Is the ground state in a magnetic field rotationally symmetric?

(a) A particle in the plane has H = −∇² − BL + B²r²/4 + v, with L its angular momentum, B = 6 and v = r + 4/r. Let E(m) be its lowest energy with L = m. Without a field the ground state has m = 0. Prove or refute that it still has.
(b) As in (a), with v = 4r + 4/r.

Bounds are rounded outwards (lower ones down, upper ones up). Differences and percentages come from the rounded numbers as printed.

(a) For ψ = rᵐe^(imθ)f(r) with m ≥ 0, f is a radial function in 2m + 2 dimensions with V = v + B²r²/4 − mB, and E(−m) = E(m) + 2mB.

For m = 5, V = 9r² + r − 30 + 4/r. The state f = e^(−a²r²/2) has ⟨rⁿ⁺²⟩/⟨rⁿ⟩ = (n + 12)/(2a²) and ⟨r⟩ = 693√π/(512a), and kinetic energy 6a². So ⟨H⟩ = 6a² + 54/a² + 693√π/(512a) − 30 + 63√π·a/64, which has a minimum near a = 1.71, and a = 5/3 gives E(5) ≤ 50/3 + 486/25 + 2079√π/2560 − 30 + 105√π/64 < 10.46.

For m = 0, V = 9r² + r + 4/r. For real W(r), integrating ‖ψ′ + Wψ‖² by parts gives H = A†A + U, with A = d/dr + W and U = V + div W − W², where div W = W′ + W/r (it is enough to treat ψ that vanish near r = 0). As A†A ≥ 0, E(0) ≥ inf U, and a number lies under U if the difference can be written with no negative term. With W = ar, U = (9 − a²)r² + r + 2a + 4/r, and inf U is largest near a = 2.01. For W = 2r,
  div W = 4 and W² = 4r²
  U = 5r² + r + 4 + 4/r
  r(U − 51/4) = 5r³ + r² − 35r/4 + 4 = (r − 7/10)²(5r + 8) + 2/25 ≥ 0
so E(0) ≥ 51/4 = 12.75.

So the claim is false. Uncertified, the levels for m = 0 to 5 are 15.585, 12.541, 11.453, 10.911, 10.595 and 10.396. The proved E(0) − E(5) ≥ 12.75 − 10.46 = 2.29 is 44% of the numerical difference.

(b) For m = 3, V = 9r² + 4r − 18 + 4/r. The state f = e^(−a²r²/2) has ⟨rⁿ⁺²⟩/⟨rⁿ⟩ = (n + 8)/(2a²) and ⟨r⟩ = 35√π/(32a), and kinetic energy 4a². So ⟨H⟩ = 4a² + 36/a² + 35√π/(8a) − 18 + 5√π·a/4, which has a minimum near a = 1.74, and a = 5/3 gives E(3) ≤ 100/9 + 324/25 + 21√π/8 − 18 + 25√π/12 < 14.42.

For m = 0, V = 9r² + 4r + 4/r. With W = ar, U = (9 − a²)r² + 4r + 2a + 4/r, and inf U is largest near a = 2.27. For W = 2r,
  div W = 4 and W² = 4r²
  U = 5r² + 4r + 4 + 4/r
  r(U − 59/4) = 5r³ + 4r² − 43r/4 + 4 = 5r(r − 1/2)² + 9(r − 2/3)² ≥ 0
so E(0) ≥ 59/4 = 14.75.

So the claim is false. Uncertified, the levels for m = 0 to 5 are 17.701, 15.043, 14.422, 14.307, 14.382 and 14.541. The proved E(0) − E(3) ≥ 14.75 − 14.42 = 0.33 is 9.7% of the numerical difference.